Frustrating spins 1/2 on a triangulated polyhedron with 7 vertices

All 7 sites have spin s = 1/2. H = Σ J Sᵢ·Sⱼ over 15 bonds:
J = 1 on 1–3, 2–3, 2–6, 3–4, 3–7, 4–6, 5–6, 6–7
J = x on 1–2, 1–7, 2–7, 3–6, 4–5, 4–7, 5–7
As x rises from 0, bound the first point x* at which the ground state's total spin changes.

Bounds are rounded outwards (lower ones down, upper ones up), and the intercepts and slopes of the states' lines are rounded up. Percentages come from the printed bounds.

Write H = A + xB. For x ≤ 0, Lieb–Mattis applies to the sublattices {1,2,4,5,7} and {3,6}, of spins 5×1/2 = 5/2 and 2×1/2 = 1, so S = 3/2. Let E be the lowest energy with S = 3/2, and F that of the other 3 sectors. Certified diagonalization (<0.1 s) gives, at x = 0:
S | multiplets | energy ≥ | slope ⟨B⟩ ≤
1/2 | 14 | −2.597 | 0.655
3/2 | 14 | −2.967 | 1.648
5/2 | 6 | −0.896 | 1.681
7/2 | 1 | 1.999 | 1.751

Split B into solvable pieces, with S(…) summing spins:
  0.5 S(1,2,7)² ≥ 0.5×(1/2)×(3/2) = 0.375; likewise S(4,5,7)²
  S₃·S₆ ≥ −(1/2)×(1/2 + 1) = −0.75
Subtract the squares' s(s+1) terms, 3×0.75 = 2.25. So B ≥ 2×0.375 − 0.75 − 2.25 = −2.25. By Weyl, F ≥ −2.597 − 2.25x while E's state at x = 0 gives E ≤ −2.966 + 1.648x, so x* ≥ 0.369/3.898 ≥ 0.0946.

E and F are concave, so they lie above their chords and below their states' lines ⟨A⟩ + x⟨B⟩. The spin holds while one of E's lines is under F's chords, and has changed once one of F's lines is under E's chords. A coarse scan first finds the spin changed at x = 0.5, so start there.
x = 0.5: E ≥ −2.17 with line −2.923 + 1.507x, and F ≥ −2.505 (S = 1/2) with line −2.123 − 0.763x.
  −2.966 + 1.648x minus F's chord is −0.369 at 0 and 0.363 at 0.5, so x* ≥ 0.5×0.369/0.732 ≥ 0.25.
  −2.123 − 0.763x minus E's chord is 0.844 at 0 and −0.3345 at 0.5, so x* ≤ 0.5×0.844/1.1785 ≤ 0.36.
x = 0.3: E ≥ −2.481 with line −2.956 + 1.589x, and F ≥ −2.447 (S = 1/2) with line −2.546 + 0.333x.
  [0, 0.3] is safe: at worst, at 0.3, −2.479 < −2.447.
  −2.956 + 1.589x minus F's chord is −0.0323 at 0.3 and 0.3435 at 0.5, so x* ≥ 0.3 + 0.2×0.0323/0.3758 ≥ 0.317.
  −2.546 + 0.333x minus E's chord is 0.0349 at 0.3 and −0.2095 at 0.5, so x* ≤ 0.3 + 0.2×0.0349/0.2444 ≤ 0.329.
x = 0.335: E ≥ −2.425 with line −2.9535 + 1.578x, and F ≥ −2.4357 (S = 1/2) with line −2.5324 + 0.2892x.
  −2.9535 + 1.578x minus F's chord is −0.0331 at 0.3 and 0.01083 at 0.335, so x* ≥ 0.3 + 0.035×0.0331/0.04393 ≥ 0.3263.
  −2.5324 + 0.2892x minus E's chord is 0.03536 at 0.3 and −0.010518 at 0.335, so x* ≤ 0.3 + 0.035×0.03536/0.045878 ≤ 0.3270.

So 0.3263 ≤ x* ≤ 0.3270. The width is 0.21% of the lower end, and Weyl's bound reached 29% of that end. To first order in x, S = 1/2 would cross at (−2.597 + 2.967)/(1.648 − 0.655) ≈ 0.373. Classical spins start to cant near 0.315. Further diagonalization finds a ground state with S = 1/2 at x = 0.328, 0.5, 1, 1.5, 2, 3, 5 and 10.